The three lowest ³D levels of C⁴⁺, with the nucleus screened at κ = 0.01

Two electrons move in continuous space around a fixed nucleus of charge 6. In atomic units,
H = p₁²/2 + p₂²/2 − 6exp(−0.01r₁)/r₁ − 6exp(−0.01r₂)/r₂ + 1/r₁₂.
The ³D sector has L = 2, even parity and antisymmetry in the positions of 1 and 2. Its continuum starts at E∞, the screened 1s energy of C⁵⁺. Enclose its lowest levels E₁ ≤ E₂ ≤ E₃, relative to the binding energies Bₖ = E∞ − Eₖ, taking the bound on E₄ from a homotopy.

Bounds and the final ranges are rounded outwards (lower ends down, upper ends up), but Ritz values along the path to the nearest. Gaps, shortfalls and margins come from the printed numbers, unless stated otherwise.

The start. Dropping 1/r₁₂ leaves H(0), two electrons in −6exp(−0.01r)/r. Counting nodes in interval arithmetic gives −17.94007491690 ≤ E∞ ≤ −17.94007491682. Every other orbital lies above −4.5, and twice that exceeds E∞, so below E∞ one electron stays in 1s. Screening raises a level by between 0 and 0.06:
orbital | Coulomb | screened ≥ | Coulomb + 0.06
3d | −2.00000 | −1.94055 | −1.94000
4d | −1.12500 | −1.06605 | −1.06500
5d | −0.72000 | −0.66170 | −0.66000
6d | −0.50000 | −0.44249 | −0.44000
7d | −0.36735 | −0.31075 | −0.30735
8d | −0.28125 | −0.22566 | −0.22125
9d | −0.22222 | −0.16777 | −0.16222
10d | −0.18000 | −0.12678 | −0.12000
11d | −0.14876 | −0.09687 | −0.08876
12d | −0.12500 | −0.07452 | −0.06500
Adding E∞, the lowest ³D levels of H(0) are at least −19.8807 (1s3d), −19.0062 (1s4d), −18.6018 (1s5d), −18.3826 (1s6d), −18.2509 (1s7d), −18.1658 (1s8d), −18.1079 (1s9d), −18.0669 (1s10d), −18.0370 (1s11d) and −18.0146 (1s12d).

The homotopy. H(t) = H(0) + t/r₁₂ increases with t, so a lower bound on a level holds for all later t. Each step picks a t at which level j is still under the known bound ρ on level j + 1, and bounds level j by Temple's inequality, Eⱼ ≥ ⟨H⟩ − σ²/(ρ − ⟨H⟩), for a function of 174 terms with variance σ². It starts from H(0)'s level 8, and rounds each bound down:
t | known | ⟨H(t)⟩ | σ² | new
0.575 | E₈ ≥ −18.0669 | −18.06788 | 7.87e-7 | E₇ ≥ −18.0687
1 | E₇ ≥ −18.0687 | −18.08071 | 2.45e-6 | E₆ ≥ −18.081
1 | E₆ ≥ −18.081 | −18.13793 | 8.29e-5 | E₅ ≥ −18.1394
1 | E₅ ≥ −18.1394 | −18.21305 | 0.00128 | E₄ ≥ −18.2305
So the index falls from 8 to 4, and that level's Ritz value at t = 1 is −18.2305.

The lowest Ritz values along the path, in the homotopy's space of 174 terms:
t | E₁ | E₂ | E₃ | E₄ | E₅
0 | −19.8806 | −19.0061 | −18.6018 | −18.3825 | −18.2508
0.25 | −19.7179 | −18.9146 | −18.5432 | −18.3419 | −18.2210
0.5 | −19.5620 | −18.8269 | −18.4871 | −18.3030 | −18.1925
0.75 | −19.4130 | −18.7431 | −18.4335 | −18.2659 | −18.1653
1 | −19.2708 | −18.6632 | −18.3824 | −18.2305 | −18.1393

Temple and Lehmann. Take the bound on E₄ as ρ = −18.2305. No level lies between E₃ and ρ, so (H − E₃)(H + 18.2305) ≥ 0. Any ψ with ⟨H⟩ < −18.2305 and variance σ² then gives E₃ ≥ ⟨H⟩ − σ²/(−18.2305 − ⟨H⟩). Temple's bound uses the third Rayleigh–Ritz function, and Lehmann's the function that maximizes the right-hand side, among
ψ = [w₂²P(Ω) + w₁w₂P(Ω − 2) + w₁²P(Ω − 4)] exp(−6r₁ − 0.77r₂) + [w₂²P(Ω − 2) + w₁w₂P(Ω − 3)] exp(−6r₁ − 6r₂) − (1 ↔ 2),
where wⱼ = xⱼ + iyⱼ, and each P(n) is any polynomial of degree n in r₁, r₂, r₁₂ (absent for n < 0). The table gives the Ritz upper bound, that function's variance, the two lower bounds, and the gap from Lehmann to Ritz.
Ω | terms | Ritz | σ² | Temple | Lehmann | gap/B₃ | seconds
1 | 4 | −0.74 | 109 | – | – | – | 0.02
2 | 12 | −18.336 | 0.0147 | −18.48 | −18.392 | 0.13 | 0.08
3 | 28 | −18.370 | 0.0208 | −18.52 | −18.385 | 0.034 | 0.2
4 | 57 | −18.3809 | 0.00743 | −18.431 | −18.3835 | 0.0059 | 0.5
5 | 103 | −18.38233 | 8.72e-4 | −18.3881 | −18.38275 | 9.5e-4 | 1
6 | 171 | −18.382428 | 6.22e-5 | −18.38284 | −18.382486 | 1.3e-4 | 3
Up to Ω = 1 the Ritz value exceeds −18.2305, so no lower bound is given. Interval arithmetic certifies −18.382486 ≤ E₃ ≤ −18.382428, and the upper bound gives the scale B₃ ≈ 0.4424.

A certificate of 10 terms:
ψ = (1 − 1.75r₂ − 0.00778r₁₂ + 0.692r₂² + 0.00367r₂r₁₂ − 0.0713r₂³ + 0.000127r₁r₂² − 0.000379r₂²r₁₂ − 0.000127r₁r₂r₁₂) w₂² exp(−6r₁ − 0.77r₂) + (−6.99r₂) w₂² exp(−6r₁ − 6r₂) − (1 ↔ 2)
has ⟨H⟩ ≈ −18.28887 and σ² ≈ 0.00558. Subtracting 0.00558/0.05837 gives E₃ ≥ −18.3845, which is 0.0047 B₃ short of the upper bound. Refitting without each term in turn, with unrounded coefficients, multiplies the shortfall by 1.1, 1.5, 1.0, 2.3, 1.0, 4.0, 1.0, 1.0, 1.0, 1.3.

Where the slack in E₃ is. By quadrature, each range of the larger distance holds these shares of the Ritz function's probability and variance:
max(r₁, r₂) | probability at Ω = 5 | σ² at Ω = 2 | σ² at Ω = 5
below 0.08 | < 0.1% | < 0.1% | 1.1%
0.08 to 0.8 | 0.6% | 42.1% | 76.8%
0.8 to 7 | 42.8% | 49.7% | 19.4%
7 to 20 | 56.6% | 8.2% | 2.2%
above 20 | < 0.1% | < 0.1% | 0.5%

Level 2. The lower bound on E₃, rounded down, now serves as ρ = −18.383, with
ψ = [w₂²P(Ω) + w₁w₂P(Ω − 2) + w₁²P(Ω − 4)] exp(−6r₁ − 1.6r₂) + [w₂²P(Ω − 2) + w₁w₂P(Ω − 3)] exp(−6r₁ − 6r₂) − (1 ↔ 2).
Ω | terms | Ritz | σ² | Temple | Lehmann | gap/B₂ | seconds
1 | 4 | −18.536 | 0.1626 | −19.6 | −19.28 | 1.0 | 0.03
2 | 12 | −18.652 | 0.0320 | −18.78 | −18.686 | 0.047 | 0.1
3 | 28 | −18.6625 | 0.00441 | −18.679 | −18.6652 | 0.0037 | 0.2
4 | 57 | −18.66315 | 2.95e-4 | −18.6643 | −18.66340 | 3.5e-4 | 0.4
5 | 103 | −18.6631793 | 1.82e-5 | −18.663245 | −18.663200 | 2.9e-5 | 1
6 | 171 | −18.6631801 | 8.44e-7 | −18.6631832 | −18.6631818 | 2.4e-6 | 3
At Ω = 2, by the unrounded values, Lehmann gives up about 0.0051 in ⟨H⟩ to cut σ² from 0.0320 to 0.0100. So −18.6631818 ≤ E₂ ≤ −18.6631801, and the upper bound gives the scale B₂ ≈ 0.7231.

A certificate of 9 terms:
ψ = (1 − 0.2r₂ + 0.067r₁₂ − 0.014r₁r₂ + 0.014r₁r₁₂ − 0.023r₁₂² − 0.044r₂³ − 0.00025r₁r₁₂² + 0.0022r₁₂³) w₂² exp(−6r₁ − 1.6r₂) − (1 ↔ 2)
has ⟨H⟩ ≈ −18.66032 and σ² ≈ 0.00253. Subtracting 0.00253/0.27732 gives E₂ ≥ −18.6695, which is 0.0087 B₂ short of the upper bound. Refitted without each term in turn, the shortfall grows by factors of 28, 3.6, 2.2, 1.1, 1.1, 1.8, 110, 1.0, 1.4.

What mattered for E₂. With the space at Ω = 5 restricted in one way at a time, the unrounded bounds lie this far from the unrounded Ritz value at Ω = 6, in units of B₂:
restriction | terms | Ritz above | Lehmann below
full space | 103 | 1.1e-6 | 2.7e-5
without exp(−6r₁ − 6r₂) | 80 | 7.1e-6 | 5.7e-4
no r₁₂ in P | 46 | 1.3e-4 | 0.0090
even powers of r₁₂ in P | 65 | 1.7e-5 | 0.0032
P linear in r₁₂ | 75 | 2.7e-6 | 3.9e-4
P quadratic in r₁₂ | 91 | 1.2e-6 | 5.8e-5
only the factor w₂² | 76 | 2.8e-6 | 1.9e-4

Level 1. The lower bound on E₂, rounded down, now serves as ρ = −18.664, with
ψ = [w₂²P(Ω) + w₁w₂P(Ω − 2) + w₁²P(Ω − 4)] exp(−6r₁ − 2.2r₂) + [w₂²P(Ω − 2) + w₁w₂P(Ω − 3)] exp(−6r₁ − 6r₂) − (1 ↔ 2).
Ω | terms | Ritz | σ² | Temple | Lehmann | gap/B₁ | seconds
0 | 1 | −19.13 | 0.283 | −19.74 | −19.74 | 0.46 | 0.02
1 | 4 | −19.258 | 0.0400 | −19.326 | −19.292 | 0.026 | 0.03
2 | 12 | −19.2701 | 0.00535 | −19.2790 | −19.2728 | 0.0020 | 0.1
3 | 28 | −19.27076 | 3.885e-4 | −19.27141 | −19.27107 | 2.3e-4 | 0.3
4 | 57 | −19.2707818 | 3.49e-5 | −19.270840 | −19.270821 | 2.9e-5 | 0.5
5 | 103 | −19.27078256 | 4.10e-6 | −19.2707894 | −19.2707874 | 3.6e-6 | 2
6 | 171 | −19.2707825945 | 4.342e-7 | −19.27078332 | −19.27078315 | 4.2e-7 | 4
So −19.27078315 ≤ E₁ ≤ −19.2707825945, and the upper bound gives the scale B₁ ≈ 1.331.

A certificate of 8 terms:
ψ = (1 + 0.7r₂ + 0.098r₁₂ − 0.1r₁r₂ + 0.1r₁r₁₂ − 0.02r₁₂² + 0.083r₂³) w₂² exp(−6r₁ − 2.2r₂) + (0.17) w₂² exp(−6r₁ − 6r₂) − (1 ↔ 2)
has ⟨H⟩ ≈ −19.27071 and σ² ≈ 0.00107. Subtracting 0.00107/0.60671 gives E₁ ≥ −19.2725, which is 0.0013 B₁ short of the upper bound. Refitted without each term in turn, the shortfall grows by factors of 41, 15, 3.2, 2.3, 2.3, 2.1, 6.3, 1.3.

Uncertified moments of three trial functions for E₁, where a cusp is the mean logarithmic slope of ψ at contact:
function | Ritz, Ω = 2 | Lehmann, Ω = 2 | Ritz, Ω = 6
⟨r₁⟩ = ⟨r₂⟩ | 1.165 | 1.135 | 1.174
⟨r₁₂⟩ | 2.096 | 2.037 | 2.114
⟨1/r₁₂⟩ | 0.5573 | 0.5715 | 0.5549
cusp in r₁ (Kato's value: −6) | −5.999 | −6.000 | −6.000

What the starting level buys:
start at t = 0 | steps in t | E₄ ≥ | margin over E₃'s upper bound, in B₃
E₄ ≥ −18.3826 | none | −18.3826 | too low
E₅ ≥ −18.2509 | 0.84 | −18.2553 | 0.29
E₆ ≥ −18.1658 | 0.73, 1 | −18.2306 | 0.34
E₇ ≥ −18.1079 | 0.645, 1, 1 | −18.2306 | 0.34
E₈ ≥ −18.0669 | 0.575, 1, 1, 1 | −18.2305 | 0.34
E₉ ≥ −18.037 | 0.52, 1, 1, 1, 1 | −18.2305 | 0.34
E₁₀ ≥ −18.0146 | 0.47, 0.925, 1, 1, 1, 1 | −18.2305 | 0.34

What follows. One unit of energy is about 27.211 eV, and the approximate values come from the lower ends. The last 2 columns show how far each lower bound falls short of the best upper one, divided by that level's scale.
k | Bₖ | ≈ Bₖ in eV | H(0) | Lehmann
1 | 1.3307076776 to 1.3307082332 | 36.2 | 0.46 | 4.2e-7
2 | 0.7231051 to 0.7231069 | 19.7 | 0.47 | 2.4e-6
3 | 0.442353 to 0.442412 | 12.0 | 0.50 | 1.3e-4
The fourth ³D level is bound by at most 0.30.